Quantum Max Cut on a graph with 7 vertices and 12 edges

On 7 qubits, hᵢⱼ = (1 − SWAPᵢⱼ)/2 projects on a singlet. Bound the top eigenvalue λ of Σ hᵢⱼ over the 12 edges 1–2, 1–4, 2–3, 2–5, 2–6, 2–7, 3–4, 4–5, 4–6, 4–7, 5–6, 6–7.

Bounds are rounded outwards (lower ones down, upper ones up). Percentages come from the printed bounds, and the share of λ that the matching achieves is rounded down.

Any state's score bounds λ from below. A maximum cut, {1,3,5,6,7} | {2,4}, misses 5–6, 6–7, and scores 10/2 as a product state. Singlets on the matching 1–4, 2–7, 5–6 leave 1/4 on the other edges, and score 3 + 9/4 = 5.25.

From above, a star of d edges has Σh ≤ (d+1)/2, so the positive parts of 2⟨h⟩ − 1 form a fractional matching. Its dual, yᵢ + yⱼ ≥ 1 with y = 1 on {2,4,6} (0 elsewhere), gives λ ≤ (12 + 3)/2 = 7.5.

Squares of Hermitian operators are nonnegative, and expand by h² = h and {hᵢⱼ, hᵢₖ} = (hᵢⱼ + hᵢₖ − hⱼₖ)/2. Images are under the 8 symmetries generated by (1 3), (5 7) and (2 4).
  (4 − 2(h₁₂ + h₂₃) − (h₂₅ + h₂₆ + h₂₇))² = 16 − 7(h₁₂ + h₂₃) − 4(h₂₅ + h₂₆ + h₂₇) − 2h₁₃ − (h₁₅ + h₁₆ + h₁₇ + h₃₅ + h₃₆ + h₃₇) − 0.5(h₅₆ + h₅₇ + h₆₇), weight 5, 2 images
  (4 − 2(h₁₂ + h₂₃) − (h₂₅ + h₂₇))² = 16 − 8(h₁₂ + h₂₃) − 4.5(h₂₅ + h₂₇) − 2h₁₃ − (h₁₅ + h₁₇ + h₃₅ + h₃₇) − 0.5h₅₇, weight 2, 2 images
  (9 − 4(h₁₂ + h₂₃) − 3(h₂₅ + h₂₇) − h₂₆)² = 81 − 34(h₁₂ + h₂₃) − 27(h₂₅ + h₂₇) − 10h₂₆ − 8h₁₃ − 6(h₁₅ + h₁₇ + h₃₅ + h₃₇) − 2(h₁₆ + h₃₆) − 1.5(h₅₆ + h₆₇) − 4.5h₅₇, weight 5, 2 images
  (5 − 2(h₂₆ + h₄₆) − 3(h₅₆ + h₆₇))² = 25 − 8(h₂₆ + h₄₆) − 10.5(h₅₆ + h₆₇) − 2h₂₄ − 3(h₂₅ + h₂₇ + h₄₅ + h₄₇) − 4.5h₅₇, weight 19
The weighted sum is ≥ 0, with constant 2×5×16 + 2×2×16 + 2×5×81 + 19×25 = 1509. Dropping non-edges, each coefficient of −h should reach 221:
  1–2, 1–4, 2–3, 3–4: 5×7 + 2×8 + 5×34 = 221
  2–5, 2–7, 4–5, 4–7: 5×4 + 2×4.5 + 5×27 + 19×3 = 221
  2–6, 4–6: 5×4 + 5×10 + 19×8 = 222
  5–6, 6–7: 2×5×0.5 + 2×5×1.5 + 19×10.5 = 219.5, short by 1.5 each
Since h ≤ 1, λ ≤ (1509 + 3)/221 < 6.8417.

Diagonalization certifies 6.49999 ≤ λ ≤ 6.50001. Measured from the lower end, the stars are 15% off and these squares 5.3%. At level k of a hierarchy, a semidefinite program finds the best sum of squares of degree-k polynomials in Paulis or swaps:
  Pauli level 1 (9 moments): λ ≤ 9.3751, 44% off
  swap level 1 (36 moments): λ ≤ 6.50001, <0.001% off
  Pauli level 2 (36 moments): λ ≤ 6.50001, <0.001% off
  swap level 2 (59 moments, 0.3 s): λ ≤ 6.50001, <0.001% off

Total spin 7/2 scores 0. For each lower total spin S, the top eigenvalue, and its bound from swap level 1 with ⟨hS²⟩ = S(S+1)⟨h⟩ imposed:
  S = 5/2, irrep [6,1], dimension 7 − 1 = 6: 3.5; bound 3.501
  S = 3/2, irrep [5,2], dimension 21 − 7 = 14: 6; bound 6.001
  S = 1/2, irrep [4,3], dimension 35 − 21 = 14: 6.5; bound 6.501
Only S = 1/2 has a bound reaching λ.

By the printed squares alone, the matching achieves 5.25/6.8417 ≥ 76.7% of λ.